Tsirelson's bound for a Bell operator with 6 + 4 observables

Hermitian operators Aᵢ on one system and Bⱼ on another all square to 1. Let E₀ be the least mean of H over all such operators and all states. Does the bound for numbers ±1 still hold?
  (a) H = A₁(B₁ + B₂) + A₂(B₁ − B₂) + A₃(2B₁ − B₂ − 2B₄) + A₄(2B₁ + B₂ − B₄) + A₅(2B₁ + 2B₃) + A₆(2B₁ − B₃ − B₄)
  (b) H = A₁(B₁ + 2B₂) + A₂(B₁ − 2B₂) + A₃(B₁ − 2B₂ + 2B₄) + A₄(B₁ + B₂ − 2B₄) + A₅(B₁ − B₃) + A₆(2B₁ + 2B₃ + 2B₄)
  (c) H = A₁(2B₁ + 2B₂) + A₂(2B₁ − 2B₂) + A₃(3B₁ + 3B₂ + 3B₄) + A₄(2B₁ − 3B₂ − 3B₄) + A₅(B₁ − 3B₃) + A₆(3B₁ + 2B₃ − B₄)

Bounds are rounded outwards (lower ones down, upper ones up). Percentages come from the rounded numbers as printed.

(a) Write H = Σ AᵢCᵢ. With numbers ±1, the best A's give −Σ|Cᵢ|, and B₁ = 1 loses nothing. The signs of the B's give Σ|Cᵢ| = 9 for ++++, 15 for +++−, 7 for ++−+, 13 for ++−−, 7 for +−++, 15 for +−+−, 5 for +−−+, 13 for +−−−. So classically H ≥ −15.

For operators, with braces for anticommutators,
  C₁² = 2 + {B₁, B₂}
  C₂² = 2 − {B₁, B₂}
  C₃² = 9 − 2{B₁, B₂} − 4{B₁, B₄} + 2{B₂, B₄}
  C₄² = 6 + 2{B₁, B₂} − 2{B₁, B₄} − {B₂, B₄}
  C₅² = 8 + 4{B₁, B₃}
  C₆² = 6 − 2{B₁, B₃} − 2{B₁, B₄} + {B₃, B₄}
Weights are chosen roughly in proportion to 1/√⟨Cᵢ²⟩ at a numerical minimum of ⟨H⟩. The anticommutators cancel or fit into squares: W = 6C₁² + 6C₂² + 2C₃² + 3C₄² + 2C₅² + 3C₆² = 94 + 2{B₁, B₂} + 2{B₁, B₃} − 20{B₁, B₄} + {B₂, B₄} + 3{B₃, B₄} = 138 − [(−2B₁ + B₂ − B₄)² + (−2B₁ + B₃ − 3B₄)² + 12(B₁ + B₄)²] ≤ 138. As ⟨AᵢCᵢ⟩² ≤ ⟨Cᵢ²⟩, Cauchy–Schwarz gives ⟨H⟩² ≤ (1/6 + 1/6 + 1/2 + 1/3 + 1/2 + 1/3)·138 = 276, and E₀ ≥ −2√69 ≥ −16.6133.

In a singlet, spin components along unit vectors a and b have the mean product −a·b, so an Aᵢ along Cᵢ gives minus its length. With Pauli matrices Z and X, take B₁ = Z, B₂ = X, B₃ = (3/5)Z + (4/5)X, B₄ = −Z. Then
  C₁ = Z + X, of length √2
  C₂ = Z − X, of length √2
  C₃ = 4Z − X, of length √17
  C₄ = 3Z + X, of length √10
  C₅ = (16/5)Z + (8/5)X, of length 8√5/5
  C₆ = (12/5)Z − (4/5)X, of length 4√10/5
and ⟨H⟩ = −2√2 − 8√5/5 − 9√10/5 − √17 ≤ −16.2213, which breaks the classical bound.

Hence −16.6133 ≤ E₀ ≤ −16.2213, a gap of 32% of the trial state's violation of the classical bound (16.2213 − 15 = 1.2213).

(b) The signs of the B's give Σ|Cᵢ| = 11 for ++++, 13 for +++−, 9 for ++−+, 15 for ++−−, 17 for +−++, 9 for +−+−, 15 for +−−+, 11 for +−−−. So classically H ≥ −17.

For operators,
  C₁² = 5 + 2{B₁, B₂}
  C₂² = 5 − 2{B₁, B₂}
  C₃² = 9 − 2{B₁, B₂} + 2{B₁, B₄} − 4{B₂, B₄}
  C₄² = 6 + {B₁, B₂} − 2{B₁, B₄} − 2{B₂, B₄}
  C₅² = 2 − {B₁, B₃}
  C₆² = 12 + 4{B₁, B₃} + 4{B₁, B₄} + 4{B₃, B₄}
Then W = 3C₁² + 2C₂² + C₃² + 2C₄² + 4C₅² + C₆² = 66 + 2{B₁, B₂} + 2{B₁, B₄} − 8{B₂, B₄} + 4{B₃, B₄} = 91 − [4(B₃ − B₄)² + (B₁ − 2B₂ − 2B₄)² + 4(B₂ + B₄)²] ≤ 91. So ⟨H⟩² ≤ (1/3 + 1/2 + 1 + 1/2 + 1/4 + 1)·91 = 3913/12, and E₀ ≥ −18.0578.

Take B₁ = Z, B₂ = −(1/2)Z − (√3/2)X, B₃ = (1/2)Z + (√3/2)X, B₄ = (1/2)Z + (√3/2)X. Then
  C₁ = −√3 X, of length √3
  C₂ = 2Z + √3 X, of length √7
  C₃ = 3Z + 2√3 X, of length √21
  C₄ = −(1/2)Z − (3√3/2)X, of length √7
  C₅ = (1/2)Z − (√3/2)X, of length 1
  C₆ = 4Z + 2√3 X, of length 2√7
and ⟨H⟩ = −1 − √3 − 4√7 − √21 ≤ −17.8976, which breaks the classical bound.

Hence −18.0578 ≤ E₀ ≤ −17.8976, a gap of 18% of the trial state's violation of the classical bound (17.8976 − 17 = 0.8976).

(c) The signs of the B's give Σ|Cᵢ| = 23 for ++++, 17 for +++−, 21 for ++−+, 15 for ++−−, 15 for +−++, 23 for +−+−, 13 for +−−+, 21 for +−−−. So classically H ≥ −23.

For operators,
  C₁² = 8 + 4{B₁, B₂}
  C₂² = 8 − 4{B₁, B₂}
  C₃² = 27 + 9{B₁, B₂} + 9{B₁, B₄} + 9{B₂, B₄}
  C₄² = 22 − 6{B₁, B₂} − 6{B₁, B₄} + 9{B₂, B₄}
  C₅² = 10 − 3{B₁, B₃}
  C₆² = 14 + 6{B₁, B₃} − 3{B₁, B₄} − 2{B₃, B₄}
Then W = 5C₁² + 5C₂² + 2C₃² + 2C₄² + 5C₅² + 3C₆² = 270 + 6{B₁, B₂} + 3{B₁, B₃} − 3{B₁, B₄} + 36{B₂, B₄} − 6{B₃, B₄} = 358 − [(1/7)(−3B₁ + 7B₃ + 6B₄)² + (3/28)(4B₁ − 14B₂ + 13B₄)² + (1/64)(32B₂ − 33B₄)² + (47/64)B₄²] ≤ 358. So ⟨H⟩² ≤ (1/5 + 1/5 + 1/2 + 1/2 + 1/5 + 1/3)·358 = 10382/15, and E₀ ≥ −26.3085.

Take B₁ = Z, B₂ = X, B₃ = (3/5)Z − (4/5)X, B₄ = X. Then
  C₁ = 2Z + 2X, of length 2√2
  C₂ = 2Z − 2X, of length 2√2
  C₃ = 3Z + 6X, of length 3√5
  C₄ = 2Z − 6X, of length 2√10
  C₅ = −(4/5)Z + (12/5)X, of length 4√10/5
  C₆ = (21/5)Z − (13/5)X, of length √610/5
and ⟨H⟩ ≤ −26.1590, which breaks the classical bound.

Hence −26.3085 ≤ E₀ ≤ −26.1590, a gap of 4.7% of the trial state's violation of the classical bound (26.159 − 23 = 3.159).